Stability against breakup of charges (+2, +2, −1, −1, −1) of masses (1, 1, 1, 1, 1) in a plane

Five point charges move in a continuous plane, with H = Σ pᵢ²/2mᵢ + Σᵢ<ⱼ qᵢqⱼ/rᵢⱼ and ħ = 1. Particles 1 to 5 have charges +2, +2, −1, −1, −1 and masses 1, 1, 1, 1, 1. E is the bottom of the spectrum, at zero total momentum. No exclusion principle is imposed, as if identical particles were bosons or all had different internal states. Labels such as 13 name groups of particles. Is there a bound state, and by how much?

All bounds are rounded outwards (lower ones down, upper ones up), with T and the required −V rounded up. Percentages come from the printed numbers and, except the first trial function's, are rounded down.

By the HVZ theorem the continuum starts at the lowest breakup into two fragments. A trial energy proves binding only against lower bounds on those. A fragment with no attraction counts as 0, and a pair with attraction −g/r and ν = 1/mᵢ + 1/mⱼ has −2g²/ν. Triples are bounded below by a verified local energy (Barta) or by their pairs, and quadruples by a splitting into triples. Upper bounds come from Gaussians or from their own breakups. Rounded outwards:
13, 14, 15, 23, 24, 25: g = 2, ν = 2, energy −4
123, 124, 125: [−4.0088, −4.0000], not shown to be below its pair 13
134, 135, 145, 234, 235, 245: [−6.0567, −6.0335], at least 50% below its pair 13
1234, 1235, 1245: [−9.1792, −8.0000]
1345, 2345: [−7.0142, −6.5429]

The breakups, up to symmetry, are:
fragments | their charges | energy
134 + 25 | 0, +1 | [−10.0567, −10.0335]
1234 + 5 | +2, −1 | [−9.1792, −8.0000]
1345 + 2 | −1, +2 | [−7.0142, −6.5429]
123 + 45 | +3, −2 | [−4.0088, −4.0000]
345 + 12 | −3, +4 | 0
The lowest is 134 + 25.

A first trial function is exp(−Σ aᵢⱼrᵢⱼ²), with a₁₃ = a₁₄ = a₁₅ = a₂₃ = a₂₄ = a₂₅ = 0.50 and the rest zero. Its kinetic energy is Σaν ≈ (6 × 0.50 × 2) ≈ 6.00. Each ⟨1/r⟩ is √(2π/Ω), where Ω is the pair's resistance in a network of conductances aᵢⱼ: Ω₁₂ = 1.333, Ω₁₃ = Ω₁₄ = Ω₁₅ = Ω₂₃ = Ω₂₄ = Ω₂₅ = 1.333, Ω₃₄ = Ω₃₅ = Ω₄₅ = 2.000. The potential energy is 4 × 2.171 − 12 × 2.171 + 3 × 1.772 ≈ −12.05. The total, about −6.05, is 40% short of −10.0567.

Sums of such Gaussians, symmetrized and with every aᵢⱼ locally optimized as a random search adds terms, under a growing cap on their widths, give in ball arithmetic the upper bounds U. Margins are relative, and rounded down.
Gaussians | U | margin below −10.0567 | below −10.0335 (no proof) | seconds
1 | −9.57 | −4.84% | −4.62% | 0.03
4 | −11.31 | 12.4% | 12.7% | 0.2
12 | −11.62 | 15.5% | 15.8% | 1
35 | −11.6838 | 16.1% | 16.4% | 2.8
100 | −11.6920 | 16.2% | 16.5% | 9.4
300 | −11.6928 | 16.2% | 16.5% | 67

U first passes −10.0567 with four Gaussians. The system is bound, by at least 1.63. A separate splitting of H into triples gives E ≥ −15.605, so the binding energy is at most 5.58.

In the last trial state (⟨1/r⟩ is rounded so as to raise the energy, and ⟨r⟩ is uncertified):
pairs | qᵢqⱼ | ⟨1/r⟩ | ⟨r⟩ | ⟨r⟩ of the pair alone
12 | +4 | 1.5868 | 0.883 | –
13, 14, 15, 23, 24, 25 | −2 | 2.9755 | 0.681 | 0.500
34, 35, 45 | +1 | 1.9915 | 0.807 | –
Its potential energy is thus V ≤ −23.384, and its kinetic energy is found to be T ≤ 2.8006/m₁ + 2.8006/m₂ + 2.0306/m₃ + 2.0306/m₄ + 2.0306/m₅. For other masses the same state, best dilated, gives E ≤ −V²/(4T). That proves binding if it's below each breakup whose fragments don't have opposite charges, since a 1/r tail binds any that do. For a fragment of three or more, lighter particles keep the lower bound, and ones f times as heavy at worst multiply it by f. For example:
change | T | E ≤ | those breakups ≥ | verdict
m₁ × 0.8 | 12.394 | −11.029 | −10.057 (134 + 25) | bound
m₁ × 1.25 | 11.133 | −12.279 | −11.571 (134 + 25) | bound
m₃ × 0.8 | 12.201 | −11.204 | −10.057 (134 + 25) | bound
m₃ × 1.25 | 11.287 | −12.111 | −11.571 (134 + 25) | bound
m₁ and m₂ × 0.8 | 13.094 | −10.440 | −9.613 (13 + 245) | bound
m₁ and m₂ × 1.25 | 10.573 | −12.929 | −12.016 (13 + 245) | bound
m₃, m₄ and m₅ × 0.8 | 13.216 | −10.343 | −9.613 (13 + 245) | bound
m₃, m₄ and m₅ × 1.25 | 10.475 | −13.050 | −12.016 (13 + 245) | bound
At the original masses it's enough that −V ≥ 21.689 > √(4 × 11.693 × 10.0567). The repulsions add up to at most 12.33 and can only raise thresholds, so they could all be 13% stronger.